The best order of 7 unequal inverse-square repellers in a linear harmonic trap

7 classical particles move on the x axis: 4 of kind A (charge q = 2, trap energy 1.5x²) and 3 of kind B (charge q = 3, trap energy 2x²). A pair at distance r adds qq′/r². Find the order in the ground state, and enclose its energy E₀.

Bounds, including the cost of other orders, are rounded outwards (lower ones down, upper ones up), and the closest rival's energy down and its slack up. Percentages come from the printed bounds.

Clusters first. Write each trap energy as kx²/2. The k total 24, so Lagrange's identity bounds the trap energy below by Σ_pairs kk′r²/48, and each pair can be minimized alone.
pair | number | energy | best r | minimum
AA | 6 | (3/16)r² + 4/r² | 2.149 | 1.7321
AB | 12 | (1/4)r² + 6/r² | 2.213 | 2.4495
BB | 3 | (1/3)r² + 9/r² | 2.28 | 3.4641
So E₀ ≥ 50.17. The sum of a triple's three such pair energies has the minimum (certified as below) AAA 6.364 (×4), ABA 8.062 (×18), ABB 10.194 (×12), BBB 12.728 (×1). Each pair lies in 5 triples, and dividing the total by 5 gives E₀ ≥ 61.12. The 35 clusters of 4, divided by 10, give 70.43. The 21 clusters of 5, divided by 10, give 78.66.

In a fixed order each pair energy is convex in x′ − x, so it lies above its tangent at trial positions, a constant force 2qq′/r³. The particles then decouple. With G the net force on one from the others, minimizing kx²/2 − Gx gives E ≥ E_trial − Σ (kx − G)²/(2k) for that whole order. Take AABBBAA at −3.11, −2.077, −1.066, 0, 1.066, 2.077, 3.11. For each later particle, a row gives the distance, the pair energy and the force on that particle.
A₁ | 1.033, 3.74852, 7.258 | 2.044, 1.43612, 1.405 | 3.11, 0.62034, 0.399 | 4.176, 0.34406, 0.165 | 5.187, 0.14867, 0.057 | 6.22, 0.10339, 0.033
A₂ | 1.011, 5.87015, 11.613 | 2.077, 1.39084, 1.339 | 3.143, 0.60738, 0.386 | 4.154, 0.23181, 0.112 | 5.187, 0.14867, 0.057
B₃ | 1.066, 7.92005, 14.859 | 2.132, 1.98001, 1.857 | 3.143, 0.60738, 0.386 | 4.176, 0.34406, 0.165
B₄ | 1.066, 7.92005, 14.859 | 2.077, 1.39084, 1.339 | 3.11, 0.62034, 0.399
B₅ | 1.011, 5.87015, 11.613 | 2.044, 1.43612, 1.405
A₆ | 1.033, 3.74852, 7.258
particle | G | kx | slack
A₁ | −9.317 | −9.33 | 2.8×10⁻⁵
A₂ | −6.249 | −6.231 | 5.4×10⁻⁵
B₃ | −4.249 | −4.264 | 2.8×10⁻⁵
B₄ | 0 | 0 | 0
B₅ | 4.249 | 4.264 | 2.8×10⁻⁵
A₆ | 6.249 | 6.231 | 5.4×10⁻⁵
A₇ | 9.317 | 9.33 | 2.8×10⁻⁵
The rows' pair energies sum to 6.4011 + 8.24885 + 10.8515 + 9.93123 + 7.30627 + 3.74852, and the trap adds 46.50351. The minimum for AABBBAA is therefore in [92.99075, 92.99098].

trial for AABBBAA | lower | upper | gap/E₀
equal spacing 1 from −3, matched to the equilibrium | 89.9 | 93.4 | 3.8%
equilibrium rounded to 0.1 | 91.6 | 93.1 | 1.6%
equilibrium rounded to 0.01 | 92.973 | 92.993 | 0.022%
equilibrium rounded to 0.001 | 92.99075 | 92.99098 | 0.00025%
Measured from the final upper bound, the cluster bounds leave 46%, 34%, 24% and 15%.

The closest rival, AABBABA, taken at −3.111, −2.079, −1.069, −0.006, 0.945, 1.939, 3.093, has the unbalanced forces −0.002, −0.011, 0.05, −0.044, −0.031, 0.04, −0.002, so it can't go below its energy less its slack, 92.99956 − 0.00094 = 92.99862. Certifying all 19 orders (up to reflection) at their equilibria, in interval arithmetic, took 0.04 s. The table has the lowest 14 and the highest two.
rank | order | spacings | E, at least
1 | AABBBAA | 1.03, 1.01, 1.07, 1.07, 1.01, 1.03 | 92.990966
2 | AABBABA | 1.03, 1.01, 1.06, 0.95, 0.99, 1.15 | 92.99953
3 | ABABABA | 1.15, 0.99, 0.95, 0.95, 0.99, 1.15 | 93.0169
4 | AABABBA | 1.03, 1.01, 0.95, 0.95, 1.11, 1.16 | 93.0204
5 | AAABBBA | 1.03, 0.90, 0.95, 1.06, 1.11, 1.16 | 93.0801
6 | ABAABBA | 1.15, 0.99, 0.84, 0.94, 1.11, 1.16 | 93.112
7 | AABABAB | 1.03, 1.01, 0.95, 0.94, 0.99, 1.11 | 93.140
8 | AABBAAB | 1.03, 1.01, 1.06, 0.95, 0.88, 1.10 | 93.188
9 | AAABBAB | 1.03, 0.90, 0.95, 1.06, 0.99, 1.11 | 93.191
10 | ABABAAB | 1.15, 0.99, 0.95, 0.94, 0.88, 1.10 | 93.209
11 | ABAABAB | 1.15, 0.99, 0.84, 0.94, 0.99, 1.11 | 93.236
12 | AAABABB | 1.02, 0.90, 0.95, 0.94, 0.98, 1.23 | 93.257
13 | AABAABB | 1.03, 1.01, 0.94, 0.84, 0.97, 1.23 | 93.281
14 | ABBAAAB | 1.16, 1.11, 0.94, 0.84, 0.87, 1.10 | 93.319
18 | BAAABAB | 1.10, 0.87, 0.84, 0.94, 0.99, 1.11 | 93.444
19 | BAAAABB | 1.10, 0.87, 0.83, 0.83, 0.97, 1.23 | 93.605
The first equilibrium's energy is at most 92.990967. So 92.990966 ≤ E₀ ≤ 92.990967, and the ground state is AABBBAA. Any inequivalent order costs at least 0.0085 more, about 0.0091% of E₀.